Which orbitals need the T2′ condition

Example 1: GeN⁺ at 3.30 Å (triplet), in 6-31G*

GeN⁺, with its nuclei 3.30 Å apart along z. We keep 8 electrons in 31 localized ROHF/6-31G* orbitals of the triplet, and freeze 30 core electrons. Filled in Hartree–Fock: 1 = s(Ge), 2 = πx(Ge–N), 3 = s(N). Half filled: 4 = σ(Ge–N), 5 = py(N). Empty: 6 = py(Ge), 7 = πx*(Ge–N), 8 = σ*(Ge–N). Outer (empty, and beyond the valence shells): 9–22 = s, px, py, pz, dxy, dyz, dz², dxz, dx²−y², dxy′, dyz′, dz²′, dxz′, dx²−y²′ on Ge; 23–31 = s, px, py, pz, dxy, dyz, dz², dxz, dx²−y² on N.

H is the Hamiltonian in these orbitals, defined by its integrals rounded to doubles, and E₀ is its lowest triplet energy, in this finite basis and not the continuum. Energies are in millihartree, measured from the Hartree–Fock energy, rounded to −2128.91414 hartree. Hartree–Fock means the solution that our iterations reach, which need not be the lowest. Bounds are proved, rounding errors included, and other numbers are only computed. The bounds are rounded outwards, and the windows between them come from the printed numbers, as do percentages. A solve can stop short of its optimum, usually by under 0.1 millihartree, so two solves of the same program can differ slightly.

A lower bound L comes from a semidefinite program that writes H − L as a sum of squares, plus terms that vanish at this electron number and spin. The P, Q and G conditions supply the squares O†O in which O is a sum of terms a_p a_q (P), of terms a†_p a†_q (Q), or of terms a†_p a_q and a constant (G). The T2′ condition supplies (C + u)†(C + u) + (C + v)(C + v)†, whose three-body parts cancel. Here C is a sum of cubic terms a†_p a_q a_r, and u and v are sums of single annihilators. We take the state with S_z = S, and use the terms of T2′ that change S_z by ½. The dual program minimizes the energy over one- and two-electron density matrices that give the vanishing terms a zero mean and no allowed square a negative one. No real state need have these relaxed density matrices. A square's mean is a quadratic form in its coefficients, so each condition says that this form's matrix has no negative eigenvalue. To write it, we normal-order the terms with respect to Hartree–Fock, and count distinct products of spin-orbital operators as orthonormal.

An upper bound comes from a trial state, for which we try two or more choices of orbitals and starting point, suggested by a rough solve with T2′, and keep the most promising. Apart from the bound, we compute the state's second-order perturbation correction, from a random sample of its terms if there are too many to sum.

A selected-CI trial state of about 500,000 determinants in atom-centred orbitals gives E₀ ≤ −370.7, and second-order perturbation theory would lower its energy by 0.05. P, Q and G give E₀ ≥ −407.7, so the window between the bounds is 37.0 wide.

The whole T2′ matrix has rows for 31³ = 29791 index triples pqr. It gives E₀ ≥ −373.9, a window of 3.2. To see which orbitals it needs, we now allow only the triples with at least two indices in a set A, and let u and v range over all orbitals. Each round tries adding each group of orbitals to A, and also loosening the rule so that a triple needs one index fewer in A, and keeps the change that gains most per new triple. We stop once we have 94% of the whole matrix's gain or 70% of its triples, or when only one group is left. A group's change in occupation is the sum of |occupation − Hartree–Fock occupation| over its orbitals.
group | orbitals | change in occupation in the trial state | in the relaxed density matrices of P, Q and G
s(Ge) | 1 | 0.083 | 0.099
πx(Ge–N) | 2, 7 | 1.452 | 1.523
s(N) | 3 | 0.032 | 0.037
σ(Ge–N) | 4, 8 | 0.968 | 0.429
py(N) | 5 | 0.006 | 0.025
py(Ge) | 6 | 0.031 | 0.320
outer s(Ge) | 9 | 0.005 | 0.005
outer p(Ge) | 10–12 | 0.016 | 0.018
outer d(Ge) | 13–22 | 0.025 | 0.033
outer s(N) | 23 | 0.011 | 0.011
outer p(N) | 24–26 | 0.024 | 0.028
outer d(N) | 27–31 | 0.021 | 0.026

Before trying a change, we find the lowest and the fifth-lowest eigenvalue of the enlarged T2′ matrix at the present relaxed density matrices, in thousandths. A negative eigenvalue is a violation, and any above −0.05 is shown as 0.

We start with πx(Ge–N), where the trial state changes the occupations most. That allows 2³ + 3·2²·29 = 356 triples and gives E₀ ≥ −407.7, a window of 37.0.

Round 1, with A = {2, 7}.
change | new triples | lowest eigenvalue | fifth
s(Ge) | 427 | −6.6 | −4.7
s(N) | 427 | −4.0 | −2.1
σ(Ge–N) | 1004 | −12.3 | −8.6
py(N) | 427 | −4.9 | −2.8
py(Ge) | 427 | −3.6 | −1.0
outer s(Ge) | 427 | −3.6 | −0.5
outer p(Ge) | 1719 | −3.8 | −0.8
outer d(Ge) | 9580 | −4.2 | −1.2
outer s(N) | 427 | −3.6 | −0.8
outer p(N) | 1719 | −5.2 | −1.6
outer d(N) | 3515 | −4.4 | −1.3
looser rule | 5046 | −13.9 | −9.4
Gains (here and below, from the unrounded bounds), largest first: looser rule 3.6, outer d(N) 2.7, outer d(Ge) 1.5, σ(Ge–N) 1.1, s(N) 0.82, py(N) 0.57, s(Ge) 0.53, outer p(N) 0.28, py(Ge) 0.17, outer p(Ge) 0.02, outer s(Ge) 0.01, outer s(N) 0.01.
We add s(N), which allows 3³ + 3·3²·28 = 783 triples and gives E₀ ≥ −406.9, a window of 36.2.

Round 2, with A = {2, 3, 7}.
change | new triples | lowest eigenvalue | fifth
s(Ge) | 577 | −6.9 | −4.6
σ(Ge–N) | 1292 | −12.3 | −7.4
py(N) | 577 | −3.8 | −2.6
py(Ge) | 577 | −1.1 | −0.7
outer s(Ge) | 577 | −0.3 | −0.2
outer p(Ge) | 2133 | −0.5 | −0.4
outer d(Ge) | 10540 | −1.2 | −1.2
outer s(N) | 577 | −1.8 | −1.0
outer p(N) | 2133 | −2.2 | −1.4
outer d(N) | 4145 | −3.4 | −1.9
looser rule | 7056 | −14.1 | −10.2
Gains, largest first: looser rule 11.6, outer d(N) 5.7, σ(Ge–N) 3.7, py(N) 2.2, outer p(N) 1.9, outer d(Ge) 1.7, s(Ge) 0.60, outer s(N) 0.30, py(Ge) 0.19, outer p(Ge) 0.10, outer s(Ge) 0.09.
We add py(N), which allows 4³ + 3·4²·27 = 1360 triples and gives E₀ ≥ −404.7, a window of 34.0.

Round 3, with A = {2, 3, 5, 7}.
change | new triples | lowest eigenvalue | fifth
s(Ge) | 715 | −7.1 | −5.4
σ(Ge–N) | 1556 | −25.0 | −14.1
py(Ge) | 715 | −11.4 | −4.7
outer s(Ge) | 715 | −0.6 | −0.3
outer p(Ge) | 2511 | −1.0 | −0.5
outer d(Ge) | 11380 | −1.3 | −1.2
outer s(N) | 715 | −2.6 | −1.2
outer p(N) | 2511 | −3.6 | −1.8
outer d(N) | 4715 | −4.2 | −1.9
looser rule | 8748 | −18.4 | −11.6
Gains, largest first: looser rule 16.2, σ(Ge–N) 12.7, outer d(N) 6.8, outer p(N) 3.8, outer d(Ge) 2.1, outer s(N) 0.90, s(Ge) 0.84, py(Ge) 0.45, outer p(Ge) 0.37, outer s(Ge) 0.35.
We add σ(Ge–N), which allows 6³ + 3·6²·25 = 2916 triples and gives E₀ ≥ −392.0, a window of 21.3.

Round 4, with A = {2–5, 7, 8}.
change | new triples | lowest eigenvalue | fifth
s(Ge) | 955 | −8.2 | −5.8
py(Ge) | 955 | −18.7 | −3.3
outer s(Ge) | 955 | −0.8 | −0.4
outer p(Ge) | 3159 | −4.6 | −0.9
outer d(Ge) | 12700 | −9.2 | −1.7
outer s(N) | 955 | −3.7 | −1.6
outer p(N) | 3159 | −4.6 | −1.6
outer d(N) | 5675 | −1.4 | −1.0
looser rule | 11250 | −12.8 | −8.1
Gains, largest first: looser rule 10.1, py(Ge) 3.9, outer d(Ge) 3.7, s(Ge) 3.6, outer p(N) 3.5, outer s(N) 2.5, outer d(N) 2.1, outer p(Ge) 1.4, outer s(Ge) 0.37.
We add py(Ge), which allows 7³ + 3·7²·24 = 3871 triples and gives E₀ ≥ −388.1, a window of 17.4.

Round 5, with A = {2–8}.
change | new triples | lowest eigenvalue | fifth
s(Ge) | 1057 | −12.8 | −3.2
outer s(Ge) | 1057 | −1.5 | −0.4
outer p(Ge) | 3429 | −12.8 | −0.9
outer d(Ge) | 13180 | −5.1 | −1.1
outer s(N) | 1057 | −3.6 | −1.5
outer p(N) | 3429 | −4.6 | −1.6
outer d(N) | 6065 | −1.2 | −0.9
looser rule | 12096 | −15.4 | −4.5
Gains, largest first: looser rule 11.0, s(Ge) 6.5, outer p(Ge) 4.3, outer p(N) 3.9, outer d(Ge) 3.7, outer s(N) 2.7, outer d(N) 2.1, outer s(Ge) 0.66.
We add s(Ge), which allows 8³ + 3·8²·23 = 4928 triples and gives E₀ ≥ −381.6, a window of 10.9.

Round 6, with A = {1–8}.
change | new triples | lowest eigenvalue | fifth
outer s(Ge) | 1147 | −1.1 | −0.3
outer p(Ge) | 3663 | −2.1 | −0.4
outer d(Ge) | 13540 | −2.8 | −0.9
outer s(N) | 1147 | −3.6 | −1.5
outer p(N) | 3663 | −4.3 | −1.3
outer d(N) | 6395 | −1.0 | −0.7
looser rule | 12696 | −5.7 | −3.0
Gains, largest first: looser rule 7.1, outer p(N) 3.5, outer s(N) 2.6, outer d(Ge) 2.1, outer d(N) 1.9, outer p(Ge) 1.6, outer s(Ge) 0.71.
We add outer s(N), which allows 9³ + 3·9²·22 = 6075 triples and gives E₀ ≥ −379.0, a window of 8.3.

Round 7, with A = {1–8, 23}.
change | new triples | lowest eigenvalue | fifth
outer s(Ge) | 1225 | −1.0 | −0.3
outer p(Ge) | 3861 | −1.9 | −0.3
outer d(Ge) | 13780 | −2.5 | −0.6
outer p(N) | 3861 | −0.9 | −0.5
outer d(N) | 6665 | −1.2 | −0.6
looser rule | 13068 | −4.8 | −1.4
Gains, largest first: looser rule 4.6, outer d(Ge) 1.8, outer d(N) 1.7, outer p(N) 1.5, outer p(Ge) 1.3, outer s(Ge) 0.53.
We add outer s(Ge), which allows 10³ + 3·10²·21 = 7300 triples and gives E₀ ≥ −378.5, a window of 7.8.

Round 8, with A = {1–9, 23}.
change | new triples | lowest eigenvalue | fifth
outer p(Ge) | 4023 | −1.5 | −0.3
outer d(Ge) | 13900 | −2.7 | −0.6
outer p(N) | 4023 | −0.8 | −0.5
outer d(N) | 6875 | −1.2 | −0.5
looser rule | 13230 | −3.9 | −1.2
Gains, largest first: looser rule 4.2, outer d(Ge) 2.0, outer d(N) 1.7, outer p(N) 1.4, outer p(Ge) 1.0.
We add outer p(N), which allows 13³ + 3·13²·18 = 11323 triples and gives E₀ ≥ −377.1, a window of 6.4.

Round 9, with A = {1–9, 23–26}.
change | new triples | lowest eigenvalue | fifth
outer p(Ge) | 4293 | −1.2 | −0.2
outer d(Ge) | 13540 | −2.3 | −0.5
outer d(N) | 7145 | −1.0 | −0.6
looser rule | 12636 | −3.3 | −0.9
Gains, largest first: looser rule 3.0, outer d(Ge) 1.8, outer d(N) 1.7, outer p(Ge) 0.86.
We add outer d(N), which allows 18³ + 3·18²·13 = 18468 triples and gives E₀ ≥ −375.4, a window of 4.7.

So 62% of the triples gain 32.3 of the possible 33.8, or 96%.

Example 2: nitrogen difluoride with its N–F3 bond stretched to 1.50 Å, in 6-31G

The definitions and methods carry over from above, with every symbol now referring to this example.

Nitrogen difluoride (F₂N, SMILES F[N]F, with its heavy atoms numbered from the left), with its N–F3 bond stretched from 1.33 to 1.50 Å. Its nuclei are fixed at these points, in Å:
F1 0.268 −1.086 0
N −0.619 −0.091 0
F3 0.213 1.157 0
We keep 19 electrons in 24 localized ROHF/6-31G orbitals of the doublet, and freeze 6 core electrons. Filled in Hartree–Fock: 1 = s(F1), 2 = pz(F1), 3 = p(F1), 4 = σ(F1–N), 5 = s(N), 6 = σ(N–F3), 7 = s(F3), 8 = pz(F3), 9 = p(F3). Half filled: 10 = pz(N). Empty: 11 = σ*(F1–N), 12 = σ*(N–F3). Outer (empty, and beyond the valence shells): 13–16 = s, px, py, pz on F1; 17–20 = s, px, py, pz on N; 21–24 = s, px, py, pz on F3.

H is the Hamiltonian in these orbitals, defined by its integrals rounded to doubles, and E₀ is its lowest doublet energy, in this finite basis and not the continuum. Energies are in millihartree, measured from the Hartree–Fock energy, rounded to −253.06410 hartree.

A selected-CI trial state of about 500,000 determinants in localized orbitals gives E₀ ≤ −371.2, and second-order perturbation theory would lower its energy by 4.6. P, Q and G give E₀ ≥ −454.4, so the window between the bounds is 83.2 wide.

The whole T2′ matrix has rows for 24³ = 13824 index triples pqr. It gives E₀ ≥ −379.1, a window of 7.9. To see which orbitals it needs, we now allow only the triples with at least two indices in a set A, and let u and v range over all orbitals.
group | orbitals | change in occupation in the trial state | in the relaxed density matrices of P, Q and G
filled(F1) | 1–3 | 0.065 | 0.101
σ(F1–N) | 4, 11 | 0.102 | 0.135
s(N) | 5 | 0.033 | 0.058
σ(N–F3) | 6, 12 | 0.163 | 0.217
filled(F3) | 7–9 | 0.062 | 0.103
pz(N) | 10 | 0.023 | 0.035
outer s(F1) | 13 | 0.007 | 0.011
outer p(F1) | 14–16 | 0.032 | 0.041
outer s(N) | 17 | 0.008 | 0.014
outer p(N) | 18–20 | 0.018 | 0.031
outer s(F3) | 21 | 0.008 | 0.012
outer p(F3) | 22–24 | 0.035 | 0.044

We also find the excess pair energy: how much lower the relaxed density matrices put the mean of H's double excitations ij → ab, from occupied to empty orbitals, than the trial state does. It counts the excitations whose four indices would contain an allowed triple for the first time. We leave it out where it is negligible for every change, and altogether if the relaxed one-electron density matrix, with either none or all of the triples, is far from the trial state's.

We start with σ(N–F3), where the trial state changes the occupations most. That allows 2³ + 3·2²·22 = 272 triples and gives E₀ ≥ −454.4, a window of 83.2.

Round 1, with A = {6, 12}.
change | new triples | lowest eigenvalue | fifth | excess pair energy
filled(F1) | 1278 | −5.7 | −3.9 | 18.7
σ(F1–N) | 752 | −7.9 | −6.4 | 15.1
s(N) | 322 | −6.0 | −4.2 | 7.4
filled(F3) | 1278 | −6.4 | −4.3 | 18.7
pz(N) | 322 | −4.6 | −2.5 | 1.7
outer s(F1) | 322 | −0.6 | −0.1 | 1.2
outer p(F1) | 1278 | −2.3 | −1.3 | 8.4
outer s(N) | 322 | −1.9 | −0.8 | 1.8
outer p(N) | 1278 | −3.4 | −1.8 | 5.9
outer s(F3) | 322 | −1.5 | −0.9 | 3.0
outer p(F3) | 1278 | −4.2 | −2.6 | 10.4
looser rule | 2904 | −20.2 | −12.0 | 14.5
Gains (here and below, from the unrounded bounds), largest first: looser rule 15.2, filled(F3) 9.7, outer p(F3) 3.0, filled(F1) 2.3, σ(F1–N) 2.2, s(N) 0.81, outer p(N) 0.61, pz(N) 0.36, outer s(F3) 0.25, outer p(F1) 0.20, outer s(N) 0.09, outer s(F1) 0.00.
We add filled(F3), which allows 5³ + 3·5²·19 = 1550 triples and gives E₀ ≥ −444.7, a window of 73.5.

Round 2, with A = {6–9, 12}.
change | new triples | lowest eigenvalue | fifth | excess pair energy
filled(F1) | 2034 | −9.2 | −6.9 | 19.0
σ(F1–N) | 1292 | −10.0 | −8.1 | 15.1
s(N) | 610 | −7.3 | −5.6 | 8.3
pz(N) | 610 | −7.0 | −4.7 | 2.8
outer s(F1) | 610 | −1.1 | −0.8 | 1.4
outer p(F1) | 2034 | −5.0 | −3.2 | 8.5
outer s(N) | 610 | −2.5 | −1.4 | 2.0
outer p(N) | 2034 | −4.7 | −3.1 | 5.9
outer s(F3) | 610 | −2.1 | −1.4 | 1.2
outer p(F3) | 2034 | −4.1 | −3.5 | 2.8
looser rule | 5415 | −20.3 | −14.6 | 12.0
Gains, largest first: looser rule 24.2, outer p(F3) 7.7, σ(F1–N) 6.6, filled(F1) 6.2, s(N) 4.4, pz(N) 4.2, outer p(N) 3.8, outer s(F3) 3.2, outer p(F1) 1.7, outer s(N) 1.2, outer s(F1) 0.34.
We add s(N), which allows 6³ + 3·6²·18 = 2160 triples and gives E₀ ≥ −440.3, a window of 69.1.

Round 3, with A = {5–9, 12}.
change | new triples | lowest eigenvalue | fifth | excess pair energy
filled(F1) | 2214 | −11.4 | −7.0 | 18.9
σ(F1–N) | 1424 | −9.6 | −8.0 | 12.8
pz(N) | 682 | −8.7 | −5.9 | 5.0
outer s(F1) | 682 | −1.7 | −1.0 | 1.3
outer p(F1) | 2214 | −5.8 | −3.4 | 8.5
outer s(N) | 682 | −3.4 | −2.4 | 3.5
outer p(N) | 2214 | −5.0 | −4.1 | 6.3
outer s(F3) | 682 | −2.1 | −1.3 | 1.0
outer p(F3) | 2214 | −4.4 | −3.6 | 2.4
looser rule | 5832 | −18.5 | −15.0 | 12.6
Gains, largest first: looser rule 29.8, σ(F1–N) 9.6, filled(F1) 9.4, outer p(F3) 8.4, pz(N) 6.5, outer p(N) 6.1, outer s(F3) 3.5, outer s(N) 2.7, outer p(F1) 2.6, outer s(F1) 0.57.
We add pz(N), which allows 7³ + 3·7²·17 = 2842 triples and gives E₀ ≥ −433.8, a window of 62.6.

Round 4, with A = {5–10, 12}.
change | new triples | lowest eigenvalue | fifth | excess pair energy
filled(F1) | 2358 | −9.7 | −7.4 | 19.9
σ(F1–N) | 1532 | −12.0 | −9.0 | 13.4
outer s(F1) | 742 | −1.7 | −1.1 | 1.5
outer p(F1) | 2358 | −5.0 | −3.7 | 8.1
outer s(N) | 742 | −3.5 | −2.5 | 2.5
outer p(N) | 2358 | −4.8 | −3.2 | 5.3
outer s(F3) | 742 | −1.9 | −1.3 | 0.7
outer p(F3) | 2358 | −3.7 | −3.2 | 1.6
looser rule | 6069 | −14.4 | −12.4 | 11.3
Gains, largest first: looser rule 30.2, σ(F1–N) 15.0, filled(F1) 12.9, outer p(F3) 7.6, outer p(N) 7.1, outer p(F1) 3.7, outer s(N) 3.6, outer s(F3) 3.4, outer s(F1) 0.86.
We add σ(F1–N), which allows 9³ + 3·9²·15 = 4374 triples and gives E₀ ≥ −418.9, a window of 47.7.

Round 5, with A = {4–12}.
change | new triples | lowest eigenvalue | fifth | excess pair energy
filled(F1) | 2538 | −7.4 | −6.5 | 19.8
outer s(F1) | 826 | −2.3 | −1.6 | 2.9
outer p(F1) | 2538 | −4.7 | −4.2 | 8.6
outer s(N) | 826 | −3.1 | −1.8 | 1.3
outer p(N) | 2538 | −3.9 | −2.6 | 2.6
outer s(F3) | 826 | −1.7 | −1.1 | 0.4
outer p(F3) | 2538 | −3.2 | −2.4 | 1.2
looser rule | 6075 | −8.0 | −7.1 | 8.2
Gains, largest first: looser rule 28.3, filled(F1) 24.4, outer p(F1) 10.2, outer p(N) 8.2, outer p(F3) 7.2, outer s(N) 4.6, outer s(F3) 3.2, outer s(F1) 2.8.
We add filled(F1), which allows 12³ + 3·12²·12 = 6912 triples and gives E₀ ≥ −394.5, a window of 23.3.

Round 6, with A = {1–12}.
change | new triples | lowest eigenvalue | fifth
outer s(F1) | 862 | −1.4 | −0.7
outer p(F1) | 2538 | −2.5 | −2.0
outer s(N) | 862 | −2.5 | −1.2
outer p(N) | 2538 | −3.0 | −1.4
outer s(F3) | 862 | −1.4 | −0.8
outer p(F3) | 2538 | −2.5 | −1.7
looser rule | 5184 | −3.6 | −3.2
Gains, largest first: looser rule 15.0, outer p(F1) 5.8, outer p(N) 5.6, outer p(F3) 5.3, outer s(N) 3.4, outer s(F1) 2.7, outer s(F3) 2.5.
We add outer s(N), which allows 13³ + 3·13²·11 = 7774 triples and gives E₀ ≥ −391.1, a window of 19.9.

Round 7, with A = {1–12, 17}.
change | new triples | lowest eigenvalue | fifth
outer s(F1) | 850 | −1.3 | −0.6
outer p(F1) | 2466 | −2.2 | −1.7
outer p(N) | 2466 | −1.2 | −0.9
outer s(F3) | 850 | −1.4 | −0.7
outer p(F3) | 2466 | −2.3 | −1.5
looser rule | 4719 | −2.9 | −2.4
Gains, largest first: looser rule 11.6, outer p(F1) 5.1, outer p(F3) 4.8, outer p(N) 3.6, outer s(F1) 2.4, outer s(F3) 2.3.
We add outer s(F1), which allows 14³ + 3·14²·10 = 8624 triples and gives E₀ ≥ −388.6, a window of 17.4.

Round 8, with A = {1–13, 17}.
change | new triples | lowest eigenvalue | fifth
outer p(F1) | 2358 | −1.6 | −1.2
outer p(N) | 2358 | −1.1 | −0.8
outer s(F3) | 826 | −1.3 | −0.7
outer p(F3) | 2358 | −2.2 | −1.5
looser rule | 4200 | −2.7 | −1.9
Gains, largest first: looser rule 9.3, outer p(F3) 4.6, outer p(F1) 3.8, outer p(N) 3.2, outer s(F3) 2.3.
We add outer s(F3), which allows 15³ + 3·15²·9 = 9450 triples and gives E₀ ≥ −386.4, a window of 15.2.

Round 9, with A = {1–13, 17, 21}.
change | new triples | lowest eigenvalue | fifth
outer p(F1) | 2214 | −1.5 | −1.2
outer p(N) | 2214 | −1.1 | −0.7
outer p(F3) | 2214 | −1.6 | −1.3
looser rule | 3645 | −2.0 | −1.8
Gains, largest first: looser rule 7.1, outer p(F1) 3.7, outer p(F3) 3.6, outer p(N) 2.9.
We loosen the rule to at least one index in A, which allows 24³ − 9³ = 13095 triples and gives E₀ ≥ −379.3, a window of 8.1.

So 95% of the triples gain 75.1 of the possible 75.3, or 100%.

Example 3: the aminoxyl radical with its N–O bond stretched to 1.70 Å, in 6-31G

The definitions and methods carry over from above, with every symbol now referring to this example.

The aminoxyl radical (H₂NO, SMILES N[O]), with its N–O bond stretched from 1.28 to 1.70 Å. Its nuclei are fixed at these points, in Å:
N 0.742 0.052 0
O −0.957 −0.02 0
H3 1.232 −0.101 0.878
H4 1.232 −0.101 −0.878
We keep 13 electrons in 20 localized ROHF/6-31G orbitals of the doublet, and freeze 4 core electrons. Filled in Hartree–Fock: 1 = p(N), 2 = σ(N–O), 3 = σ(N–H3), 4 = σ(N–H4), 5 = s(O), 6 = pz(O). Half filled: 7 = p(O). Empty: 8 = σ*(N–O), 9 = σ*(N–H3), 10 = σ*(N–H4). Outer (empty, and beyond the valence shells): 11–14 = s, px, py, pz on N; 15–18 = s, px, py, pz on O; 19 = s on H3; 20 = s on H4.

H is the Hamiltonian in these orbitals, defined by its integrals rounded to doubles, and E₀ is its lowest doublet energy, in this finite basis and not the continuum. Energies are in millihartree, measured from the Hartree–Fock energy, rounded to −130.26904 hartree.

A selected-CI trial state of about 1 million determinants in localized orbitals gives E₀ ≤ −258.5, and second-order perturbation theory would lower its energy by 0.44. P, Q and G give E₀ ≥ −321.9, so the window between the bounds is 63.4 wide.

The whole T2′ matrix has rows for 20³ = 8000 index triples pqr. It gives E₀ ≥ −262.1, a window of 3.6. To see which orbitals it needs, we now allow only the triples with all three indices in a set A, and let u and v range over all orbitals. Each round tries adding each group of orbitals to A, and keeps the change that gains most.
group | orbitals | change in occupation in the trial state | in the relaxed density matrices of P, Q and G
p(N) | 1 | 0.176 | 0.248
σ(N–O) | 2, 8 | 0.267 | 0.337
N–H bonds | 3, 4, 9, 10 | 0.106 | 0.155
s(O) | 5 | 0.023 | 0.031
pz(O) | 6 | 0.023 | 0.110
p(O) | 7 | 0.146 | 0.226
outer s(N) | 11 | 0.004 | 0.006
outer p(N) | 12–14 | 0.026 | 0.037
outer s(O) | 15 | 0.010 | 0.015
outer p(O) | 16–18 | 0.035 | 0.046
outer(H) | 19, 20 | 0.004 | 0.008

We also find the excess pair energy: how much lower the relaxed density matrices put the mean of H's double excitations ij → ab, from occupied to empty orbitals, than the trial state does. It counts the excitations whose four indices would contain an allowed triple for the first time. We leave it out where it is negligible for every change, and altogether if the relaxed one-electron density matrix, with either none or all of the triples, is far from the trial state's.

We start with p(N) and σ(N–O), where the trial state changes the occupations most. That allows 3³ = 27 triples and gives E₀ ≥ −321.9, a window of 63.4.

Round 1, with A = {1, 2, 8}.
change | new triples | lowest eigenvalue | fifth | excess pair energy
N–H bonds | 316 | −14.4 | −9.8 | 19.7
s(O) | 37 | −1.6 | −0.8 | 2.3
pz(O) | 37 | 0 | 0 | 1.2
p(O) | 37 | −4.7 | −2.8 | 1.9
outer s(N) | 37 | 0 | 0 | 1.1
outer p(N) | 189 | −2.0 | −0.6 | 4.0
outer s(O) | 37 | 0 | 0 | 0.6
outer p(O) | 189 | −1.3 | 0 | 3.9
outer(H) | 98 | 0 | 0 | 0.5
Gains (here and below, from the unrounded bounds), largest first: N–H bonds 5.3, p(O) 0.09, s(O) 0.02, outer p(N) 0.02, pz(O) 0.00, outer s(N) 0.00, outer s(O) 0.00, outer p(O) 0.00, outer(H) 0.00.
We add N–H bonds, which allows 7³ = 343 triples and gives E₀ ≥ −316.6, a window of 58.1.

Round 2, with A = {1–4, 8–10}.
change | new triples | lowest eigenvalue | fifth | excess pair energy
s(O) | 169 | −3.7 | −2.3 | 2.3
pz(O) | 169 | −3.3 | −2.2 | 1.4
p(O) | 169 | −8.4 | −5.6 | 2.0
outer s(N) | 169 | −1.5 | −1.0 | 3.6
outer p(N) | 657 | −5.4 | −4.1 | 7.5
outer s(O) | 169 | −1.1 | −0.9 | 0.8
outer p(O) | 657 | −3.2 | −1.9 | 4.2
outer(H) | 386 | −2.1 | −1.8 | 2.3
Gains, largest first: outer p(N) 6.3, outer(H) 2.2, p(O) 1.5, outer p(O) 1.2, pz(O) 1.0, outer s(N) 1.0, s(O) 0.93, outer s(O) 0.47.
We add outer p(N), which allows 10³ = 1000 triples and gives E₀ ≥ −310.3, a window of 51.8.

Round 3, with A = {1–4, 8–10, 12–14}.
change | new triples | lowest eigenvalue | fifth | excess pair energy
s(O) | 331 | −4.2 | −2.3 | 2.8
pz(O) | 331 | −3.7 | −3.0 | 1.7
p(O) | 331 | −9.1 | −5.7 | 1.9
outer s(N) | 331 | −2.2 | −1.1 | 1.6
outer s(O) | 331 | −1.4 | −1.0 | 0.8
outer p(O) | 1197 | −3.6 | −2.5 | 4.4
outer(H) | 728 | −2.7 | −2.2 | 2.1
Gains, largest first: outer(H) 3.8, outer s(N) 3.6, p(O) 3.4, outer p(O) 2.5, s(O) 2.0, pz(O) 1.8, outer s(O) 0.91.
We add outer(H), which allows 12³ = 1728 triples and gives E₀ ≥ −306.4, a window of 47.9.

Round 4, with A = {1–4, 8–10, 12–14, 19, 20}.
change | new triples | lowest eigenvalue | fifth | excess pair energy
s(O) | 469 | −4.2 | −2.7 | 2.8
pz(O) | 469 | −3.5 | −2.9 | 1.7
p(O) | 469 | −8.6 | −5.7 | 1.9
outer s(N) | 469 | −2.5 | −1.4 | 1.6
outer s(O) | 469 | −1.4 | −1.1 | 0.8
outer p(O) | 1647 | −4.2 | −2.8 | 4.4
Gains, largest first: outer s(N) 4.5, p(O) 3.7, outer p(O) 3.0, s(O) 2.3, pz(O) 2.2, outer s(O) 1.1.
We add outer s(N), which allows 13³ = 2197 triples and gives E₀ ≥ −301.9, a window of 43.4.

Round 5, with A = {1–4, 8–14, 19, 20}.
change | new triples | lowest eigenvalue | fifth | excess pair energy
s(O) | 547 | −4.7 | −2.9 | 2.7
pz(O) | 547 | −3.7 | −2.7 | 1.7
p(O) | 547 | −8.5 | −6.0 | 2.1
outer s(O) | 547 | −1.7 | −1.2 | 0.8
outer p(O) | 1899 | −4.6 | −3.4 | 4.5
Gains, largest first: p(O) 4.7, outer p(O) 3.8, s(O) 3.0, pz(O) 2.4, outer s(O) 1.5.
We add p(O), which allows 14³ = 2744 triples and gives E₀ ≥ −297.2, a window of 38.7.

Round 6, with A = {1–4, 7–14, 19, 20}.
change | new triples | lowest eigenvalue | fifth | excess pair energy
s(O) | 631 | −6.5 | −4.3 | 2.9
pz(O) | 631 | −8.4 | −4.3 | 1.8
outer s(O) | 631 | −2.1 | −1.7 | 1.1
outer p(O) | 2169 | −5.5 | −4.2 | 5.7
Gains, largest first: outer p(O) 6.2, s(O) 4.8, pz(O) 3.2, outer s(O) 2.0.
We add outer p(O), which allows 17³ = 4913 triples and gives E₀ ≥ −291.0, a window of 32.5.

Round 7, with A = {1–4, 7–14, 16–20}.
change | new triples | lowest eigenvalue | fifth | excess pair energy
s(O) | 919 | −8.5 | −4.3 | 8.5
pz(O) | 919 | −6.3 | −4.2 | 1.9
outer s(O) | 919 | −4.0 | −3.0 | 5.8
Gains, largest first: s(O) 7.4, pz(O) 5.6, outer s(O) 5.2.
We add s(O), which allows 18³ = 5832 triples and gives E₀ ≥ −283.5, a window of 25.0.

So 73% of the triples gain 38.4 of the possible 59.8, or 64%.